Levels of a rounded cone in two dimensions, bounded by its classical partition function

In the continuum in two dimensions, H = −∇² + V(r) (ħ = 1, mass ½), with V(r) = 5√(1 + r²). Bound the lowest level E for |m| = 0, 1, 2, 5, 6, 7 and 8, from integrals of the Boltzmann factor e^(−tV). Errors, in brackets, are relative to the kinetic energy.

Bounds are rounded outwards (lower ones down, upper ones up). Errors come from the printed numbers, unless stated otherwise.

Dividing out r^|m| makes each of these levels a ground state in D = 2 + 2|m| dimensions. There the classical partition function is Z = cJ/t^(D/2), with J = ∫r^(D−1) e^(−tV) dr and c = 2^(1−D)/Γ(D/2). Golden–Thompson gives e^(−tE) ≤ Z for every t (Symanzik's bound). One can instead bound the kinetic energy by the density's entropy (log-Sobolev), and then use Gibbs' variational principle. That raises the bound to E ≥ (D ln(e/2) − ln Z)/t, which is exact for an oscillator. For comparison, Hardy's inequality gives E ≥ min[V + 0.25(D − 2)²/r²]. From above, ψ = e^(−tV/2) has the energy ⟨V⟩ + 0.25t²⟨V′²⟩, where V′ = 5r/√(1 + r²). Integrals are enclosed in interval arithmetic, and errors are measured from the middle of a validated node count's interval.

For m = 0, D = 2, c = 1/2 and 7.8207 < E < 7.8208, with a kinetic energy near 1.29.
- Symanzik, at t = 1: J ≈ 0.001617 and ln Z ≈ −7.120, so E ≥ 7.12 (54%).
- Log-Sobolev, at t = 0.78: J ≈ 0.0065211, so tE is at least about 0.6137 + 5.4774, and E ≥ 7.809 (0.91%). Numerically, Gibbs' step causes 79% of the unrounded error.
- The trial state, at t = 0.78: ⟨V⟩ ≈ 6.5437 and ⟨V′²⟩ ≈ 8.64091, so E ≤ 7.858 (2.9%).

The log-Sobolev bound in the other sectors:
|m| | c | t | J | ln Z | lower
1 | 1/8 | 0.85 | 0.0029567 | −7.5781 | 10.359 (1.0%)
2 | 1/64 | 0.91 | 0.0028741 | −9.7280 | 12.713 (0.98%)
5 | 1/245760 | 1.06 | 0.025809 | −16.4188 | 18.963 (0.81%)
6 | 1/5898240 | 1.1 | 0.092296 | −18.6401 | 20.850 (0.76%)
7 | 1/165150720 | 1.14 | 0.38366 | −20.9286 | 22.665 (0.69%)
8 | 1/5284823040 | 1.18 | 1.8054 | −23.2870 | 24.415 (0.65%)

The other two lower bounds, the trial state's upper bound, and the true level with its uncertified kinetic energy:
|m| | Hardy | Symanzik | trial state | E between | ⟨T⟩
1 | 7.94 (103%) | 9.08 (55%) | 10.459 (3.2%) | 10.3827 and 10.3828 | 2.37
2 | 10.56 (66%) | 10.90 (56%) | 12.86 (3.4%) | 12.7455 and 12.7456 | 3.32
5 | 17.24 (31%) | 15.84 (56%) | 19.17 (2.8%) | 19.0088 and 19.0089 | 5.69
6 | 19.22 (26%) | 17.35 (56%) | 21.07 (2.7%) | 20.8984 and 20.8985 | 6.37
7 | 21.11 (23%) | 18.80 (56%) | 22.88 (2.4%) | 22.7137 and 22.7138 | 7.02
8 | 22.92 (20%) | 20.20 (56%) | 24.64 (2.3%) | 24.4647 and 24.4648 | 7.65

Hardy beats Symanzik for |m| = 5, 6, 7 and 8, but never beats log-Sobolev here.